Ground state of a quantum tree with five Dirichlet ends

The wires are AB, AC, CD, DE, DF, DG, FI, GH, GJ, HK, KL, KM, LN, AO, CO, FO, HO, LO of length 1. On each, the Hamiltonian is −d²/dx². At an end marked O, ψ = 0. At the vertices A to N, ψ is continuous and its outgoing slopes add up to zero. Bound the lowest level λ₁.

Bounds are rounded outwards (lower ones down, upper ones up), and the tabulated energies are rounded up. Gaps come from the printed bounds.

The total length is 18, and cutting AB, DE, FI, GJ, KM or LN would isolate a part from O, so rearrangement onto an interval with one free end gives λ₁ ≥ π²/1296 ≥ 0.00761.

The torsion function w solves −w″ = 1. Its vertex values, named after the vertices, obey Σ(own − neighbour's)/ℓ = Σℓ/2, summed over a vertex's wires, of lengths ℓ:

6A − 2B − 2C = 3
−2A + 2B = 1
−2A + 6C − 2D = 3
−C + 4D − E − F − G = 2
−2D + 2E = 1
−2D + 6F − 2I = 3
−2D + 6G − 2H − 2J = 3
−2G + 6H − 2K = 3
−2F + 2I = 1
−2G + 2J = 1
−2H + 6K − 2L − 2M = 3
−2K + 6L − 2N = 3
−2K + 2M = 1
−2L + 2N = 1

So (A, B, C, D, E, F, G, H, I, J, K, L, M, N) = (779, 940, 914, 1480, 1641, 1062, 1659, 1194, 1223, 1820, 1440, 1042, 1601, 1203)/322.

wire | ℓ | w, with x from the first end | maximum | ∫w | ∫w²
AB | 1 | 779/322 + x − x²/2 | 2.919 at B | 2.753 | 7.60
AC | 1 | 779/322 + 148x/161 − x²/2 | 2.842 at x = 148/161 | 2.712 | 7.37
CD | 1 | 457/161 + 727x/322 − x²/2 | 4.596 at D | 3.801 | 14.70
DE | 1 | 740/161 + x − x²/2 | 5.096 at E | 4.930 | 24.32
DF | 1 | 740/161 − 257x/322 − x²/2 | 4.596 at D | 4.031 | 16.39
DG | 1 | 740/161 + 170x/161 − x²/2 | 237/46 at G | 4.958 | 24.60
FI | 1 | 531/161 + x − x²/2 | 3.798 at I | 3.631 | 13.21
GH | 1 | 237/46 − 152x/161 − x²/2 | 237/46 at G | 4.513 | 20.55
GJ | 1 | 237/46 + x − x²/2 | 130/23 at J | 5.486 | 30.11
HK | 1 | 597/161 + 407x/322 − x²/2 | 4.472 at K | 4.173 | 17.47
KL | 1 | 720/161 − 237x/322 − x²/2 | 4.472 at K | 3.937 | 15.63
KM | 1 | 720/161 + x − x²/2 | 4.972 at M | 4.805 | 23.11
LN | 1 | 521/161 + x − x²/2 | 3.736 at N | 3.569 | 12.76
AO | 1 | 779/322 − 309x/161 − x²/2 | 2.419 at A | 1.293 | 2.16
CO | 1 | 457/161 − 753x/322 − x²/2 | 2.839 at C | 1.503 | 2.93
FO | 1 | 531/161 − 901x/322 − x²/2 | 3.298 at F | 1.732 | 3.91
HO | 1 | 597/161 − 1033x/322 − x²/2 | 3.708 at H | 1.937 | 4.90
LO | 1 | 521/161 − 881x/322 − x²/2 | 3.236 at L | 1.701 | 3.77

For a positive function, the least value of −w″/w is a lower bound (Barta), so λ₁ ≥ 1/max w ≥ 0.1769. As a trial state, w gives λ₁ ≤ ∫w/∫w² ≈ 61.47/245.5, at most 0.2504.

Grounding one more vertex (ψ = 0 there) gives a lowest level of at most λ₂. The new torsion function peaks at 5.317 for A, 5.496 for B, 4.695 for C, 91/22 for D, 4.596 for E, 14/3 for F, 7/2 for G, 63/16 for H, 5.158 for I, 4.201 for J, 9/2 for K, 5.076 for L, 4.981 for M and 5.371 for N. With G grounded it has A = 27/14, B = 17/7, C = 13/7, D = 15/7, E = 37/14, F = 29/14, H = 3/2, I = 18/7, J = 1/2, K = 3, L = 5/2, M = 7/2, N = 3 and peaks at M, so Barta gives λ₂ ≥ 0.285.

With more digits, the energy of w is 61.4658/245.505 ≈ 0.250365, and its variance is 18/245.505 − 0.250365² ≈ 0.01064. Temple's bound is 0.250365 − 0.01064/(0.285 − 0.250365), which leaves nothing. Each further step solves −v″ = w and replaces w by v. The table gives its energy and variance, and Temple's bound both with λ₂ ≥ 0.285 and with λ₂ ≥ 0.409, which an exact count of levels proves.

step | upper | variance | lower, with 0.285 | with 0.409 | smaller gap/upper | time so far
1 | 0.2504 | 0.01064 | no bound | 0.1833 | 27% | <1 ms
2 | 0.24403 | 0.00034 | 0.2357 | 0.2419 | 0.87% | 3 ms
3 | 0.243422 | 3.74×10⁻⁵ | 0.24252 | 0.24319 | 0.095% | 6 ms
4 | 0.24334896 | 4.623×10⁻⁶ | 0.243237 | 0.243321 | 0.011% | 10 ms